The transverse-field Ising model on an 8-site fragment of the face-centred cubic lattice, at Γ = 2

With Pauli matrices on 8 sites, H = C − Γ Σ Xᵢ and C = Σ J ZᵢZⱼ over 15 bonds:
J = 2 on 1–2, 2–6, 3–6, 4–5
J = 1 on 1–4, 1–5, 2–4, 4–8, 6–8, 7–8
J = −1 on 2–3, 2–5, 4–7, 5–6, 5–8
Bound the lowest energy E₀.

Bounds are rounded outwards (lower ones down, upper ones up), and the values g(b) are rounded down before they are summed. Errors come from the printed bounds.

C is least, −15, in 2 configurations, such as {1,4,6,7} down, which frustrates 1–4, 5–6. So −15 − 8×2 = −31 ≤ E₀ ≤ −16, the energy with every X = 1. Give each site half of its bonds' energy, of size at most ½Σ|J|. Xᵢ anticommutes with that, so E₀ ≥ −√(2² + 1²) − √(2² + 1.5²) − 2×√(2² + 2²) − 3×√(2² + 3²) − √(2² + 3.5²) ≥ −25.241.

No off-diagonal element is positive, so E₀ ≥ min Hψ/ψ over configurations, for any ψ > 0 (Barta). Take ψ = r^(C/2) with r = 0.797. If flipping site i raises C by 2bᵢ, then Hψ/ψ = Σ g(bᵢ) with g(b) = −b/2 − 2×0.797ᵇ, which is at least −3.909 at b = 7, −3.513 at 6, −3.144 at 5, −2.807 at 4, −2.513 at 3, −2.271 at 2, −2.094 at 1, −2 at 0, −2.01 at −1, −2.149 at −2, −2.451 at −3, −2.957 at −4, −3.72 at −5, −4.804 at −6, −6.291 at −7. The worst configuration at each value of C:
C | configurations | down spins of the worst | Hψ/ψ
−15 | 2 | {1,4,6,7} | g(7) + 4g(4) + g(3) + 2g(2) ≥ −22.192
−11 | 6 | {1,4,6} | g(7) + 2g(4) + g(3) + 3g(2) + g(−2) ≥ −20.998
−9 | 4 | {1,3,4,6,7} | g(5) + 3g(4) + 2g(2) + g(0) + g(−3) ≥ −20.558
−7 | 26 | {1,4,5,6,7} | g(6) + g(5) + g(3) + 2g(2) + 2g(0) + g(−4) ≥ −20.669
−5 | 18 | {3,4,7} | g(6) + g(4) + 2g(2) + g(1) + g(0) + g(−2) + g(−3) ≥ −19.556
−3 | 36 | {1,4,5,6} | g(6) + g(5) + g(3) + 2g(0) + 2g(−2) + g(−4) ≥ −20.425
−1 | 40 | {1,2,4,6,7} | g(4) + 3g(2) + g(1) + g(0) + g(−2) + g(−7) ≥ −22.154
1 | 22 | {6,7} | g(4) + g(3) + g(2) + g(1) + g(0) + g(−2) + g(−4) + g(−6) ≥ −21.595
3 | 44 | {1,2,4,6} | 2g(2) + g(1) + 2g(0) + 2g(−2) + g(−7) ≥ −21.225
5 | 22 | {1,4,5,7} | g(2) + g(1) + 3g(0) + g(−1) + 2g(−6) ≥ −21.983
7 | 20 | {3,5} | g(1) + 3g(0) + 2g(−2) + g(−4) + g(−7) ≥ −21.64
9 | 14 | {1,4,5} | g(1) + g(0) + g(−1) + 3g(−2) + 2g(−6) ≥ −22.159
11 | 2 | {1,2,4,5} | g(−1) + 3g(−2) + g(−3) + 3g(−4) ≥ −19.779
So Barta's bound is E₀ ≥ −22.192.

The eigenvector certifies −20.13229 ≤ E₀ ≤ −20.13228. It has mean X ≈ 0.67, and weight ≈ 0.35 on the 2 minima of C. Optimized Barta and Rayleigh bounds, with sizes counted after symmetry, and errors from that upper end relative to the 4.13228 that it gains below −16:
  log ψ ∝ C (1 parameter): −22.184 (50%) and −19.786 (8.4%)
  a weight per bond (15 parameters): −21.021 (22%) and −19.984 (3.6%)
  + ZᵢZⱼ at distance 2 (27 parameters): −20.578 (11%) and −20.104 (0.68%)
  + all ZᵢZⱼ (28 parameters): −20.557 (10%) and −20.105 (0.66%)
  + any function of each bᵢ (47 parameters, 0.1 s): −20.246 (2.8%) and −20.1278 (0.11%)
Minimizing ⟨H⟩ subject only to ⟨O†O⟩ ≥ 0 needs no enumeration. It gives −20.616 (12%; 92 moments) with O spanned by 1 and single Paulis, −20.616 (12%; 229 moments) with bond ZZ too and −20.144 (0.28%; 1443 moments, 0.9 s) with all bond strings.

The two simple lower bounds at other fields, each retuned, with wC shared out among the sites and the rest bounded by C's minimum:
Γ | w | anticommutation ≥ | r | Barta ≥ | E₀ ≤
0.25 | 0.15 | −16.29 | 0.57 | −15.32 | −15.07
1 | 0.55 | −20.12 | 0.71 | −17.48 | −16.23
3 | 1 | −31.07 | 0.8502 | −28.42 | −26.51
10 | 1 | −82.48 | 0.9506 | −81.34 | −80.69